The one-dimensional soft-Coulomb model of Li⁺

Two electrons on a continuous line repel by w(r) = 1/√(r² + 1), in atomic units. A nucleus of charge 3 attracts each with v(x) = −3/√(x² + 1). E is the lowest singlet, and E′ the second singlet.

Bounds, including those on v, orbital energies and Onsager's cost, are rounded outwards (lower ones down, upper ones up). Gaps and the percentage recovered come from the printed numbers.

Cutting the line at ±10 with Neumann conditions can only lower E, and v ≥ −0.299 outside. With one or two electrons out there, their repulsion dropped and the rest bounded as below, the energy is at least −2.336 − 0.299 = −2.635 or −2 × 0.299 = −0.598. So a lower bound for |x| < 10 holds on the whole line, up to −2.635.

At the nucleus, v(0) = −3. Inside the cuts, orbitals 1 to 7 have energies of at least −2.336, −1.360, −0.870, −0.595, −0.435, −0.343, −0.268. Dropping w gives E ≥ −2 × 2.336 = −4.672.

Onsager: w is positive definite, so the two electrons with countercharge 1.6 at 0 have energy ≥ 0, self-terms included. In place of their repulsion, v becomes −1.4/√(x² + 1), at a cost of ½(2 + 1.6²)w(0) ≤ 2.280. The new levels inside the cuts give E ≥ −2 × 0.989 − 2.280 = −4.258, recovering 53% of w's effect (about 0.776).

A preliminary trial state gives E ≤ −3.89. Bazley's inequality w ≥ P[P(w + c)⁻¹P]⁻¹P − c holds for any projection P and shift c > 0. If P keeps the orbital products with energy under the cutoff −3.89 + c, all others stay at or above −3.89, and a finite matrix gives the bound. For the orbitals (1,1) alone, ⟨w⟩ ≈ 0.793 would become 1/1.109 − 0.15 ≈ 0.752 at c = 0.15. The cutoff −3.74 keeps one singlet and gives −3.920. The best trial state's main configurations in the first eight orbitals have these uncertified weights.
orbitals | energy | in that matrix's lowest state | in the best trial state (hard-wall orbitals)
(1,1) | −2 × 2.336 = −4.672 | 1.0000 | 0.9884
(1,3) | −2.336 − 0.870 = −3.206 | left out | 0.0068
(2,2) | −2 × 1.360 = −2.720 | left out | 0.0031
(1,5) | −2.336 − 0.435 = −2.771 | left out | 0.0006
(1,7) | −2.336 − 0.268 = −2.604 | left out | 0.0003
(2,4) | −1.360 − 0.595 = −1.955 | left out | 0.0002
all others | – | under 0.0005 | 0.0006

Rayleigh–Ritz with walls at ±10 gives upper bounds, and gaps are relative to w's effect, 0.776.
c | cutoff | Neumann states | lower | upper | gap | time
0.15 | −3.74 | 1 | −3.920 | −3.877 | 5.5% | 20 ms
0.7 | −3.19 | 3 | −3.903 | −3.886 | 2.2% | 30 ms
1.5 | −2.39 | 9 | −3.8972 | −3.8932 | 0.52% | 40 ms
3 | −0.89 | 33 | −3.89595 | −3.89514 | 0.10% | 40 ms
5 | 1.11 | 105 | −3.89576 | −3.89557 | 0.024% | 50 ms
10 | 6.11 | 274 | −3.895707 | −3.895692 | 0.0019% | 0.11 s
Neumann cuts at ±1 give −4.489 inside but only −4.782 outside, and walls there give −2.304. Neumann cuts at ±3 give −3.905 inside and −3.287 outside, and walls there give −3.887. Altogether −3.895707 ≤ E ≤ −3.895692.

The same method encloses the other state.
state | bound without w (inside the cuts) | main orbitals and weight | lower | upper | minus E
second singlet | −3.696 | (1,2), 92% | −3.0342093 | −3.0342032 | [0.8614827, 0.8615038]

Heavier nuclei give:
nuclear charge | E | E′ − E
4 | [−5.61505, −5.61504] | [1.12326, 1.12328]
5 | [−7.37108, −7.37107] | [1.35025, 1.35028]
7 | [−10.95193, −10.95192] | [1.74242, 1.74244]